Temple and Schur bounds for Cr₃Ni as a centred triangle

Site 1 is Ni²⁺ (s = 1); sites 2, 3, 4 are Cr³⁺ (s = 3/2). H = Σ J Sᵢ·Sⱼ over 6 bonds (model values, cm⁻¹):
J = 8 on 2–3
J = 7 on 3–4
J = 6 on 2–4
J = −4 on 1–2, 1–3, 1–4
Bound E(S), the lowest energy of total spin S, and find the ground state's spin.

Bounds are rounded outwards (lower ones down, upper ones up), and the terms of Schur's sum are rounded up. Errors and differences come from the printed numbers.

With S(…) summing spins, H is H₀ = 6 S₂·S₄ + 7 S(2,4)·S₃ − 4 S₁·S(2,3,4) plus V = S₂·S₃. If S(2,4) and S(2,3,4) have spins a and b, H₀ has Kambe's levels ε = −0.5 a(a+1) + 5.5 b(b+1) − 2 S(S+1) − 31.625. Also S₂·S₃ ≥ −(3/2)×(3/2 + 1) = −3.75.

By Weyl, a sector's nth level is at least its nth ε − 3.75; ρ is this bound for n = 2. Its first Kambe state has ⟨H⟩ = η ≥ E, where each bond of V adds J × projection factors × the dot product of the groups it joins. V's squared elements w to other states follow from 6j symbols, and only nonzero ones are listed. Temple gives E ≥ η − Σw/(ρ − η) if η < ρ. The Schur complement gives E ≥ L if L < ρ and Σ w/(ε − 3.75 − L) ≤ η − L.

S = 3/2, 9 multiplets: (a, b) = (2, 1/2) at ε = −38, (1, 1/2) at −36, (3, 3/2) at −24.5, (2, 3/2) at −21.5, …
  η = −38 + 1×(1/2)×(−9/2) = −40.25, and ρ = −39.75.
  To (1, 1/2) at −36: w = 3/4 = 0.75
  Temple: E ≥ −40.25 − 0.75/0.5 ≥ −41.750.
  Schur: L = −40.902 works, as 0.75/1.152 ≤ 0.6511 ≤ 0.652.

S = 5/2, 9 multiplets: (a, b) = (3, 3/2) at ε = −34.5, (2, 3/2) at −31.5, (1, 3/2) at −29.5, (0, 3/2) at −28.5, …
  η = −34.5 + 1×(1/2)×(−6) = −37.5, and ρ = −35.25.
  To (2, 3/2) at −31.5: w = 63/80 = 0.7875
  Temple: E ≥ −37.5 − 0.7875/2.25 ≥ −37.850.
  Schur: L = −37.808 works, as 0.7875/2.558 ≤ 0.3079 ≤ 0.308.

Diagonalization certifies −40.482051 ≤ E(3/2) ≤ −40.482050. Errors from that upper end, relative to η − E ≈ −40.25 + 40.48205 = 0.23205, with Schur and Ritz keeping the lowest Kambe states exactly:
  Weyl: ≥ −41.75 (546%)
  Temple: ≥ −41.750 (546%)
  1 state: ≥ −40.902 (181%), ≤ −40.25 (100%)
  2 states: ≥ −40.482051 (<0.01%), ≤ −40.482050 (<0.01%)
Second-order perturbation theory, −40.25 − 0.75/2 ≈ −40.625, is too low by 62% of η − E.

For other spins Weyl gives E(1/2) ≥ −35.75 from (2, 1/2), E(7/2) ≥ −24.75 from (3, 5/2), E(9/2) ≥ −4.25 from (3, 7/2), and no less for the rest. So S = 3/2 is lowest, by between −37.808 + 40.48205 = 2.67405 and −37.5 + 40.482051 = 2.982051 cm⁻¹.